Completing the square for He₇H¹⁴⁺ as a heptagonal pyramid

Nuclei 1–7 (charge 2) are at height z = 0, 0.575 from the z axis, at azimuths 0°, 360/7°, …, 2160/7°; nucleus 8 (charge 1) is at (0,0,0.6). They are held fixed. An electron in ℝ³, at distances r₁, …, r₈ from them, has H = −½Δ − 2/r₁ − … − 2/r₇ − 1/r₈ in atomic units. We bound its ground energy E from below by an inequality that holds point by point.

Bounds are rounded outwards (lower ones down, upper ones up), and the proved floor on W also leaves a small margin. Gaps, and the percentages of them closed, come from the printed numbers.

For any real vector field F, ‖∇ψ + Fψ‖² ≥ 0 shows that E is at least the infimum of W = V + ½div F − ½|F|², V being H's potential. With unit vectors uᵢ pointing away from the nuclei, div uᵢ = 2/rᵢ. So F = 2u₁ + 2u₂ + 2u₃ + 2u₄ + 2u₅ + 2u₆ + 2u₇ + u₈ cancels V exactly, but reaches |F| = 15 far away and proves only E ≥ −112.5.

The point group C₇v makes the sites within {1–7} equivalent. The distances are
site | to 1 | to 2 | to 3 | to 4 | to 5 | to 6 | to 7 | to 8
1 | 0 | 0.499 | 0.899 | 1.12 | 1.12 | 0.899 | 0.499 | 0.831
8 | 0.831 | 0.831 | 0.831 | 0.831 | 0.831 | 0.831 | 0.831 | 0

Keep those cusps but let F = Σ fᵢuᵢ weaken with tᵢ = rᵢ/(rᵢ + 0.6). Then V + ½div F = Σ [(fᵢ − Zᵢ)/rᵢ + ½uᵢ·∇fᵢ], Zᵢ being the charges. Tuning the coefficients, and then searching among round ones nearby, gives
f₁ = 2 − 4t₁ − 5.5t₁² + 2.5t₁(t₂+t₇) + 2.5t₁(t₃+t₆) − t₁(t₄+t₅) + 0.5t₁t₈,
f₈ = 1 − 0.5t₈ − 2t₈²,
and the others by symmetry. Far away every t is 1, so Σ fᵢ = 7×1 + (−1.5) = 5.5 and W = −15.125. At some nearer points, in floating point, with W from the two rounded columns before it:
point | all tᵢ | all fᵢ | V + ½div F | ½F² | W
centroid | 0.49 0.49 0.49 0.49 0.49 0.49 0.49 0.47 | 0.75 0.75 0.75 0.75 0.75 0.75 0.75 0.33 | −21.977 | 0.061 | −22.038
midway 1–2 | 0.29 0.29 0.53 0.62 0.65 0.62 0.53 0.57 | 1.52 1.52 0.32 0.31 0.65 0.31 0.32 0.07 | −19.485 | 1.288 | −20.773
midway 1–8 | 0.41 0.48 0.56 0.60 0.60 0.56 0.48 0.41 | 1.15 0.83 0.49 0.51 0.51 0.49 0.83 0.46 | −19.423 | 2.578 | −22.001
midway 1–3 | 0.43 0.27 0.43 0.55 0.60 0.60 0.55 0.54 | 0.88 1.61 0.88 0.34 0.55 0.55 0.34 0.15 | −21.532 | 0.009 | −21.541
midway 1–4 | 0.48 0.44 0.44 0.48 0.52 0.54 0.52 0.51 | 0.76 0.96 0.96 0.76 0.64 0.63 0.64 0.24 | −21.931 | 0.027 | −21.958
At a nucleus W stays finite, but can depend on the direction of approach: −20.23 ± 1.42 at 1 and −19.99 ± 1.41 at 8. The lowest value that a search finds is −22.139, at the distances 1.0, 1.0, 0.85, 0.52, 0.27, 0.52, 0.85, 0.59 from the nuclei. Points prove nothing between them, so interval arithmetic covers space, up to symmetry, with about 40000 boxes, and proves W ≥ −22.15 in all of them and beyond. Hence E ≥ −22.15.

W is concave in the coefficients, so tuning them is a convex problem. The proved floors below come from unrounded coefficients, tuned with a penalty on their size and a margin far away to spare boxes; the last column is the optimum without those, on sample points and uncertified. If ten million boxes give no proof, the penalty is raised, and the table counts only the last try. Gaps are measured from the top of −21.2388 ≤ E ≤ −21.2328, which 18 Sturmian shells give in 2.0 s.
terms in fᵢ | coefficients | E ≥ | gap/(−E) | boxes | time | optimum
tᵢ | 2 | −29.2 | 38% | 1000 | 0.5 s | −29.0
up to tᵢ² | 4 | −28.5 | 34% | 2000 | 0.2 s | −28.1
up to tᵢ⁴ | 8 | −23.4 | 10% | 20000 | 0.4 s | −23.3
up to tᵢ², tᵢtⱼ | 9 | −21.85 | 2.9% | 300000 | 2.2 s | −21.80
up to tᵢ³, tᵢtⱼ | 11 | −21.42 | 0.88% | 700000 | 6.1 s | −21.40
up to tᵢ⁴, tᵢtⱼ, tᵢ²tⱼ, tᵢtⱼ² | 23 | −21.312 | 0.37% | 5000000 | 39 s | −21.293

From the optimum −28.1, two more powers of tᵢ close 70% of the gap, and the products tᵢtⱼ instead close 92%. In the second row, 85% of the optimum's Lagrange multipliers sit within 0.03 of {1–7}, where W swings over −24.38 ± 3.76 with the direction. With the products that swing is ± 1.43. Leaving out one product and its symmetric partners lowers the optimum −21.80 to −22.16 for t₁t₈ (0.831 apart), but widens the fourth row's optimal gap by under a fifth for t₁t₂ (0.499 apart), t₁t₃ (0.899 apart) or t₁t₄ (1.12 apart).